Two-electron density-matrix bounds for HOSi⁺ with Si–O at 2.3 Å, (8e, 8o)

The model geometry is linear, with these bond lengths in Å: Si–O 1.56; O–H 0.97. From there Si–O is set to 2.3 Å, the pieces moving rigidly. H is the Coulomb Hamiltonian of 8 electrons in the 8 natural orbitals of a ¹A₁ CASSCF/cc-pVDZ solution, with 7 inner orbitals (5 a₁, 1 b₁, 1 b₂) kept full. This finite model is defined by its integrals in double precision, and its lower bounds say nothing about the continuum.

Orbitals (C2v labels; main atomic weights; outer means beyond the valence shells):
1 (a₁): mainly s (σ); O 2s 75%, H 1s 18%
2 (a₁): σ(Si–O, O–H); O 2p 67%, Si 3p 12%
3 (b₁), 4 (b₂): O 2pπ
5 (b₁), 6 (b₂): partly outer π
7 (a₁): σ*(Si–O); Si 3p 46%, O 2p 17%, non-valence 25%
8 (a₁): σ*(O–H); H 1s 54%, O 2s 12%, non-valence 17%

The determinant Φ with occupations |22220000⟩ lies at −363.9298 hartree. E is H's lowest singlet eigenvalue, in millihartree (mEh) from there, and −E will be called the correlation energy. How closely does each positivity condition bound E, and what does it forbid?

Energy bounds are rounded outwards (lower ones down, upper ones up). The gaps and percentages that follow come from the printed numbers, and are rounded down where marked ≥.

⟨H⟩ is linear in the one- and two-electron density matrices (the moments), so its minimum under conditions that every state obeys is a lower bound, here certified in interval arithmetic. The minimizing moments are called the optimum. With annihilators a, occupations n = a†a and their total N, ⟨B†B⟩ ≥ 0 for any linear combination B of monomials aa (D), a†a† (Q) or a†a (G). For aaa (T1) or a†aa (T2), the three-electron terms cancel in ⟨B†B + BB†⟩ ≥ 0. The moments are spin-invariant, and obey the sum rules ⟨X(N − 8)⟩ = ⟨XS_z⟩ = 0 for X = 1 or a†a. So the 8 electrons form 10 singlet and 18 triplet pairs, as do the 8 holes. The 352 distinct moments fill blocks of these sizes.
operators | A₁ | A₂ | B₁ | B₂
D, Q, spin 0 | 16 | 4 | 8 | 8
D, Q, spin 1 | 8 | 4 | 8 | 8
G, spin 0 | 24 | 8 | 16 | 16
G, spin 1 | 24 | 8 | 16 | 16
T1, spin 1/2 | 52 | 32 | 42 | 42
T1, spin 3/2 | 12 | 16 | 14 | 14
T2, spin 1/2 | 160 | 96 | 128 | 128
T2, spin 3/2 | 64 | 48 | 56 | 56

H couples Φ by V = 259 mEh to a function with occupations |22111100⟩ that lies Δ = 1472 above it, so those two alone reach about Δ/2 − √(V² + Δ²/4) = −44. Full CI (492 ¹A₁ functions) gives a state Ψ with the leading weights |22220000⟩ 0.930, |22111100⟩ 0.013, |22022000⟩ 0.0086, |22200200⟩ 0.0086, |21121010⟩ 0.0084, |21210110⟩ 0.0084 and occupations 1.984, 1.965, 1.952, 1.952, 0.048, 0.048, 0.033, 0.019. Ψ proves E ≤ −164.822 and is numerically exact, so a lower bound's gap to that is its own slack. Among cheaper upper bounds, CISD (51 functions) gives −150.3, CISDT (159 functions) gives −152.7 and CISDTQ (333 functions) gives −163.87.

In the ladder, Pauli caps each spin orbital at one electron. An eigenvalue is the least value of a condition's mean square over B with coefficients of norm 1, and the last column has those below −10⁻⁵ of the next two conditions, at each optimum.
conditions | E ≥ | gap | gap over −E | seconds | eigenvalues
D | −4946 | 4781.178 | 2901% | 0.04 | Q −2.7, G −11
D+Pauli | −2979 | 2814.178 | 1707% | 0.04 | Q −1.0, G −6.0
DQ | −1294 | 1129.178 | 685% | 0.05 | G −2.0, T1 −0.32
DG | −187.0 | 22.178 | 13% | 0.07 | Q −0.044, T1 −0.036
DQG | −179.05 | 14.228 | 8.6% | 0.09 | T1 −0.0065, T2 −0.010
DQG+T1 | −171.17 | 6.348 | 3.9% | 0.2 | T2 −0.0020
DQG+T2 | −165.744 | 0.922 | 0.56% | 1.2 | –
DQG+T1+T2 | −165.744 | 0.922 | 0.56% | 1.4 | –

D alone lets orbital 1 [mainly s (σ)] hold 3.81 electrons, and Pauli closes 41% of the D gap.

The D+Pauli optimum violates Q, for example on orbitals 1 [mainly s (σ)] and 2 [σ(Si–O, O–H)]. Take B₁ = a†₁↑a†₁↓ and B₂ = a†₂↑a†₂↓.
rounded mean of | Ψ | D+Pauli
B₁†B₁ = (1−n₁↑)(1−n₁↓) = 1 − n₁↑ − n₁↓ + n₁↑n₁↓ | 0.002 | 0.971
B₂†B₂ = (1−n₂↑)(1−n₂↓) = 1 − n₂↑ − n₂↓ + n₂↑n₂↓ | 0.006 | 0.968
B₁†B₂ = a₁↓a₁↑a†₂↑a†₂↓ = a†₂↑a†₂↓a₁↓a₁↑ | 0.002 | −1.958
In the last column the cross term's size exceeds the Cauchy–Schwarz limit √(0.971×0.968) = 0.969. For B = B₁ + B₂, ⟨B†B⟩ = 0.971 + 0.968 − 2×1.958 = −1.977, against 0.012 in Ψ. In all, Q closes 60% of the D+Pauli gap. Imposing this 2×2 block alone gives E ≥ −2846, or 7.9% of the gain from Q. All of Q on these 2 orbitals gives E ≥ −2597, or 23% of that gain.

The DQ optimum violates G, for example on orbitals 1 [mainly s (σ)] and 2 [σ(Si–O, O–H)]. Take B₁ = a†₂↓a₁↓ and B₂ = a†₁↑a₂↑.
rounded mean of | Ψ | DQ
B₁†B₁ = n₁↓(1−n₂↓) = n₁↓ − n₁↓n₂↓ | 0.017 | −0.030
B₂†B₂ = (1−n₁↑)n₂↑ = n₂↑ − n₁↑n₂↑ | 0.008 | −0.030
B₁†B₂ = a†₁↓a₂↓a†₁↑a₂↑ = a†₁↑a†₁↓a₂↓a₂↑ | 0.002 | −0.155
The last column's −0.030 for B₁ is already impossible, and the cross term makes it worse. For B = B₁ + B₂, ⟨B†B⟩ = −0.030 − 0.030 − 2×0.155 = −0.370, against 0.029 in Ψ. In all, G closes 99% of the DQ gap. Imposing this 2×2 block alone gives E ≥ −1283, or 1.0% of the gain from G. All of G on these 2 orbitals gives E ≥ −1279, or 1.3% of that gain.

The DG optimum violates Q, for example on orbitals 1 [mainly s (σ)], 3 [O 2pπ] and 5 [partly outer π]. Take B₁ = a†₅↑a†₅↓, B₂ = a†₃↑a†₃↓ and B₃ = a†₁↑a†₁↓.
rounded mean of | Ψ | DG
B₁†B₁ = (1−n₅↑)(1−n₅↓) = 1 − n₅↑ − n₅↓ + n₅↑n₅↓ | 0.963 | 0.961
B₂†B₂ = (1−n₃↑)(1−n₃↓) = 1 − n₃↑ − n₃↓ + n₃↑n₃↓ | 0.011 | 0.011
B₃†B₃ = (1−n₁↑)(1−n₁↓) = 1 − n₁↑ − n₁↓ + n₁↑n₁↓ | 0.002 | 0.002
B₁†B₂ = a₅↓a₅↑a†₃↑a†₃↓ = a†₃↑a†₃↓a₅↓a₅↑ | −0.095 | −0.112
B₁†B₃ = a₅↓a₅↑a†₁↑a†₁↓ = a†₁↑a†₁↓a₅↓a₅↑ | −0.012 | −0.046
B₂†B₃ = a₃↓a₃↑a†₁↑a†₁↓ = a†₁↑a†₁↓a₃↓a₃↑ | 0.002 | −0.003
For B = B₁ + 4B₂ + 4B₃, the last column gives ⟨B†B⟩ = 0.961 + 16×0.011 + 16×0.002 − 8×0.112 − 8×0.046 − 32×0.003 = −0.191, against 0.379 in Ψ. In all, Q closes 36% of the DG gap. Imposing this 3×3 block alone gives E ≥ −186.3, or 8.8% of the gain from Q. All of Q on these 3 orbitals gives E ≥ −186.2, or 10% of that gain.

The DQG optimum violates T1, for example on orbitals 2 [σ(Si–O, O–H)], 7 [σ*(Si–O)] and 8 [σ*(O–H)]. Take B₁ = a₈↓a₈↑a₇↑ and B₂ = a₇↑a₂↓a₂↑ (braces are anticommutators).
rounded mean of | Ψ | DQG
{B₁†, B₁} = n₇↑n₈↑n₈↓ + (1−n₇↑)(1−n₈↑)(1−n₈↓) = 1 − n₇↑ − n₈↑ − n₈↓ + n₇↑n₈↑ + n₇↑n₈↓ + n₈↑n₈↓ | 0.9702 | 0.9752
{B₂†, B₂} = n₂↑n₂↓n₇↑ + (1−n₂↑)(1−n₂↓)(1−n₇↑) | 0.0018 | 0.0008
{B₁†, B₂} = [n₇↑ + (1−n₇↑)]a†₈↑a†₈↓a₂↓a₂↑ = a†₈↑a†₈↓a₂↓a₂↑ | −0.0307 | −0.0560
In the last column the cross term's size exceeds the Cauchy–Schwarz limit √(0.9752×0.0008) = 0.0279. For B = B₁ + 12B₂, ⟨B†B + BB†⟩ = 0.9752 + 144×0.0008 − 24×0.0560 = −0.2536, against 0.4926 in Ψ. In all, T1 closes 55% of the DQG gap. Imposing this 2×2 block alone gives E ≥ −178.87, or 2.3% of the gain from T1. All of T1 on these 3 orbitals gives E ≥ −178.60, or 5.7% of that gain.

The DQG optimum violates T2, for example on orbitals 1 [mainly s (σ)], 2 [σ(Si–O, O–H)], 5 [partly outer π], 7 [σ*(Si–O)] and 8 [σ*(O–H)]. Take B₁ = a†₅↓a₇↓a₁↑ and B₂ = a†₅↓a₈↑a₂↓.
rounded mean of | Ψ | DQG
{B₁†, B₁} = n₁↑(1−n₅↓)n₇↓ + (1−n₁↑)n₅↓(1−n₇↓) = n₅↓ − n₁↑n₅↓ + n₁↑n₇↓ − n₅↓n₇↓ | 0.0148 | 0.0175
{B₂†, B₂} = n₂↓(1−n₅↓)n₈↑ + (1−n₂↓)n₅↓(1−n₈↑) | 0.0074 | 0.0013
{B₁†, B₂} = [(1−n₅↓) + n₅↓]a†₁↑a†₇↓a₈↑a₂↓ = a†₁↑a†₇↓a₈↑a₂↓ | 0.0062 | 0.0075
In the last column the cross term's size exceeds the Cauchy–Schwarz limit √(0.0175×0.0013) = 0.0048. For B = B₁ − 2B₂, ⟨B†B + BB†⟩ = 0.0175 + 4×0.0013 − 4×0.0075 = −0.0073, against 0.0196 in Ψ. In all, T2 closes 94% of the DQG gap. Imposing this 2×2 block alone gives E ≥ −179.00, or 0.4% of the gain from T2. All of T2 on these 5 orbitals gives E ≥ −175.06, or 30% of that gain.

T2 closes 85% of the DQG+T1 gap. Its eigenvalue −0.0020 at that optimum belongs to B = 0.29 a†₃↑a₅↑a₁↑ − 0.29 a†₄↑a₆↑a₁↑ + 0.25 a†₅↓a₈↑a₃↓ − 0.25 a†₆↓a₈↑a₄↓ + 0.24 a†₅↑a₈↑a₃↑ + …

The optima's moments, here and above, are uncertified. In this selection, n with no arrow counts both spins, and S is an orbital's spin.
rounded mean of | Ψ | DQG+T1+T2 | DQG+T1 | DQG | DQ
n₁ | 1.984 | 1.983 | 1.982 | 1.978 | 1.666
n₂ | 1.965 | 1.964 | 1.962 | 1.961 | 1.666
n₃, n₄ | 1.952 | 1.951 | 1.947 | 1.946 | 1.665
n₅, n₆ | 0.048 | 0.049 | 0.052 | 0.054 | 0.335
n₇ | 0.033 | 0.034 | 0.036 | 0.038 | 0.332
n₈ | 0.019 | 0.020 | 0.021 | 0.023 | 0.336
a†₅↑a†₅↓a₃↓a₃↑ | −0.095 | −0.097 | −0.101 | −0.097 | −0.421
a†₇↑a†₇↓a₂↓a₂↑ | −0.069 | −0.070 | −0.074 | −0.076 | −0.366
a†₈↑a†₈↓a₁↓a₁↑ | −0.038 | −0.038 | −0.035 | −0.030 | −0.351
S₃·S₅ | −0.017 | −0.016 | −0.018 | −0.018 | 0.002
S₂·S₇ | −0.013 | −0.013 | −0.014 | −0.013 | 0.001

So −165.744 ≤ E ≤ −164.822. CISD provably holds at least 150.3/179.05 ≥ 83.9% of the correlation energy by DQG, and 150.3/165.744 ≥ 90.6% by DQG+T1+T2.